The low levels of an electron and 7 charges in a centred hexagon

Centre 1 (charge 4) is at (0,0,0); centres 2–7 (charge −0.1) are at height z = 0, 4 from the z axis, at azimuths 0°, 60°, …, 300°. They are held fixed. An electron in ℝ³, at distances r₁, …, r₇ from them, has H = −½Δ − 4/r₁ + 0.1/r₂ + … + 0.1/r₇ in atomic units. Which levels lie below −0.5, and in what order?

Bounds are rounded outwards (lower ones down, upper ones up). Gaps come from the printed bounds.

The point group D₆h makes the sites within {2–7} equivalent. Its 12 symmetry sectors are named here by a function that belongs to each, about the centroid, (s) being the invariant one and φ the azimuth; (x,y), (xy), (xz) and (xyz) are 2-fold. The second level of (s) is called 2(s). One s orbital on each of the 7 sites spans 2×(s), (x,y), (xy) and (cos 3φ), and the 21 p orbitals span (s), 3×(x,y), 2×(z), 2×(xy), (xz), (xyz), (cos 3φ), (sin 3φ), (z cos 3φ) and (sin 6φ).

Charge 4 alone has shells at −8, −2 and −8/9, and the others add 0.150 at its site. First-order perturbation theory within each shell is uncertified, and its states, described in brackets, needn't resemble the true ones. Matched to each sector's levels by rank, it puts 1(s) (1s) near −7.850, 1(z) (2p) near −1.854, 2(s) (2s) near −1.850, 1(x,y) (2p) near −1.848, 3(s) (mostly 3d) near −0.7601, 2(z) (3p) near −0.7596, 1(xz) (3d) near −0.7479, 2(x,y) (3p) near −0.7353, 4(s) (mostly 3s) near −0.7310 and 1(xy) (3d) near −0.7309.

By Birman–Schwinger, the levels below −(1)²/2 are as many as the eigenvalues above 1 of Σ ZᵢPᵢₙ/n, where Zᵢ is site i's charge and Pᵢₙ projects on its shell n of Sturmians (hydrogen orbitals with exponent 1) in the inner product of −½Δ + 0.5. Past shell N, 0 ≤ 1/n ≤ 1/(N+1). The count is largest with 1/(N+1) for the charge 4 and 0 for the negative ones, and smallest the other way round. The larger count is finite once 4/(N+1) < 1, from N = 4 on. Interval arithmetic gives these numbers of levels in each sector, and of states in all:
N | (s) | (x,y) | (z) | (xy) | (xz) | others | states | time
2 | ≥2 | ≥1 | ≥1 | ≥0 | ≥0 | ≥0 | ≥5 | 10 ms
3 | ≥4 | ≥2 | ≥2 | ≥1 | ≥1 | ≥0 | ≥14 | 10 ms
4 | 4 | 2 | 2 | 1 | 1 | 0 | 14 | 30 ms
So exactly 14 states, not counting spin, lie below −0.5.

Moving the exponent from 1 until a count changes encloses each level E.
level | N=4 (0.1 s) | N=8 (0.2 s) | N=13 (2.8 s) | functions | last gap/(−E)
1(s) | [−8.00, −7.52] | [−8.00, −7.73] | [−7.92, −7.80] | 318 | 2%
2(s) | [−1.95, −1.74] | [−1.876, −1.806] | [−1.870, −1.829] | 318 | 2%
3(s) | [−0.850, −0.722] | [−0.774, −0.750] | [−0.766, −0.755] | 318 | 1%
4(s) | [−0.805, −0.684] | [−0.746, −0.715] | [−0.737, −0.724] | 318 | 2%
1(x,y) | [−1.98, −1.75] | [−1.896, −1.829] | [−1.861, −1.843] | 531 | 1%
2(x,y) | [−0.796, −0.685] | [−0.762, −0.720] | [−0.748, −0.731] | 531 | 2%
1(z) | [−2.00, −1.76] | [−1.900, −1.835] | [−1.866, −1.848] | 257 | 1%
2(z) | [−0.818, −0.711] | [−0.785, −0.745] | [−0.771, −0.755] | 257 | 2%
1(xy) | [−0.817, −0.696] | [−0.750, −0.726] | [−0.7345, −0.7306] | 529 | 0.5%
1(xz) | [−0.843, −0.715] | [−0.765, −0.744] | [−0.7511, −0.7475] | 426 | 0.5%
Of 37 pairs of levels in different sectors, these columns order 20, 20 and 29. N = 13 proves 1(s) < (2(s), 1(z), 1(x,y), not fully ordered) < (2(z), 3(s), overlapping) < (1(xz), 2(x,y), 4(s), 1(xy), not fully ordered).

The counts are also what Lehmann's method needs. If (H−λ)(H+0.5) is negative on the span of m independent trial functions of a sector, the top m of its counted levels lie above λ. With Ritz's upper bounds, even-tempered s, p, d and f Gaussians of that symmetry give
1(s) in [−7.85033, −7.84998], 2(s) in [−1.85037, −1.85002], 3(s) in [−0.76129, −0.76066] and 4(s) in [−0.73265, −0.73187] (118 functions, 14 s);
1(x,y) in [−1.84839, −1.84824] and 2(x,y) in [−0.73697, −0.73659] (126 functions, 46 s);
1(z) in [−1.85368, −1.85350] and 2(z) in [−0.76089, −0.76019] (51 functions, 7.3 s);
1(xy) in [−0.73193, −0.73136] (116 functions, 41 s);
1(xz) in [−0.74903, −0.74823] (54 functions, 24 s).
Taking the better of each pair of bounds, 1(s) < 1(z) < 2(s) < 1(x,y) < (3(s), 2(z), overlapping) < 1(xz) < 2(x,y) < (4(s), 1(xy), overlapping).

The first excitation, to 1(z), costs between 5.99 and 6.00. Among the pairs of levels in different sectors that the first-order estimate orders, these bounds confirm 35 and reverse none.

With all lengths times 1.5, N = 13 gives 1(s) in [−7.99, −7.82], 1(z) in [−1.927, −1.890], 2(s) in [−1.917, −1.872], 1(x,y) in [−1.926, −1.888], 3(s) in [−0.803, −0.790], 2(z) in [−0.811, −0.785], 1(xz) in [−0.7989, −0.7889], 2(x,y) in [−0.802, −0.776], 4(s) in [−0.792, −0.772] and 1(xy) in [−0.794, −0.783]. These enclosures don't show that any pair changes order.